The mixture A₅B₅ in a one-dimensional trap, with Gaussian forces

Five bosons A of mass 2 and five bosons B of mass 1 move in ℝ, each with p²/2m + ½mx² (ħ = ω = 1). A pair at distance r has V = 0.5 exp(−r²) for AA, V = 2 exp(−r²) for AB and V = −exp(−r²) for BB. E is the ground-state energy.

Bounds, including those on the pairs' levels, are rounded outwards (lower ones down, upper ones up). The gap and percentages come from the printed numbers.

The total mass is 10 + 5 = 15. Post's identity makes H − 1/2 a sum of pair terms ½wp² + ½kr² + V, with k = mm′/15 and w = (m + m′)²/(15mm′). Bazley's projection certifies their levels.
pair | number | k | w | √(wk) | first order | level ≥
AA | 10 | 4/15 | 4/15 | 0.26667 | 0.1333 + 0.3536 | 0.4425
AB | 25 | 2/15 | 3/10 | 0.2000 | 0.1000 + 1.2649 | 0.5351
BB | 10 | 1/15 | 4/15 | 0.1333 | 0.0667 − 0.5774 | −0.6768
So E ≥ 0.5 + 10 × 0.4425 + 25 × 0.5351 − 10 × 0.6768 = 11.5345.

The internal kinetic energy of A₅ and B₅ can be reshared, since any normalized mix of pᵢ − P/N, pⱼ − P′/N′ and two species' relative momentum is conjugate to r, with P and P′ their total momenta. A share s from N bosons of total mass M gives like pairs w = 4s/M, and n unlike pairs √w = Σ√(s(N − 1)²/Mn) + √((M + M′)²/15MM′n). A gives 0.2 (was 2/3) to AA and 0.8 (was 1/3) to AB; B gives 0.42 (was 2/3) to AB and 0.58 (was 1/3) to BB (0.28 s to optimize).
pair | w, rounded down | √(wk) | first order | level ≥
AA | 0.2 × 2/5 ≥ 0.080000 | 0.14606 | 0.0730 + 0.4019 | 0.4035
AB | [√(0.8 × 8/125) + √(0.42 × 16/125) + √(3/250)]² ≥ 0.32226 | 0.20729 | 0.1036 + 1.2513 | 0.5432
BB | 0.58 × 4/5 ≥ 0.46400 | 0.17588 | 0.0879 − 0.5243 | −0.5930
Now E ≥ 0.5 + 10 × 0.4035 + 25 × 0.5432 − 10 × 0.5930 = 12.1850.

From above take exp(−½Σar²), with a = 0.18 for AA, 0.0054 for AB and 0.38 for BB. A pair has ⟨r²⟩ = (1/2)R and ⟨exp(−r²)⟩ = (1 + R)^(−1/2), where R is its resistance in a network of conductances a. Modes within A have stiffness 5 × 0.18 + 5 × 0.0054 = 0.927 and within B have stiffness 5 × 0.0054 + 5 × 0.38 = 1.927. Energies are rounded up.
pair | R | (1/4)a(1/m + 1/m′) | (1/4)kR | ⟨V⟩ | all such pairs
AA | 2/0.927 ≈ 2.1575 | 0.0450 | 0.1439 | 0.2814 | 4.7030
AB | (4/5)/0.927 + (4/5)/1.927 + 1/0.1350 ≈ 8.686 | 0.0021 | 0.2896 | 0.6427 | 23.3600
BB | 2/1.927 ≈ 1.0379 | 0.1900 | 0.0173 | −0.7005 | −4.9320
With the centre of mass, E ≤ 23.6310.

So 12.1850 ≤ E ≤ 23.6310. The gap 11.4460 is 44% of the trial state's Σ|⟨V⟩| = 25.9, and resharing closed 5% of Post's. Gaussians of the unrounded widths overshoot the reshared levels by totals of 0.3107 for AA, 9.9594 for AB and 0.2157 for BB, leaving 0.9602 for the trial state's extra kinetic energy and rounding. Repulsion wins, as E is above the free 5.

Changing only AB gives:
V for AB | A's share to AB | Post | reshared | upper
−2 exp(−r²) | 0.89 | −39.281 | −37.977 | −37.002
exp(−r²) | 0.74 | 9.477 | 10.129 | 14.705
4 exp(−r²) | 0.82 | 13.329 | 14.020 | 37.800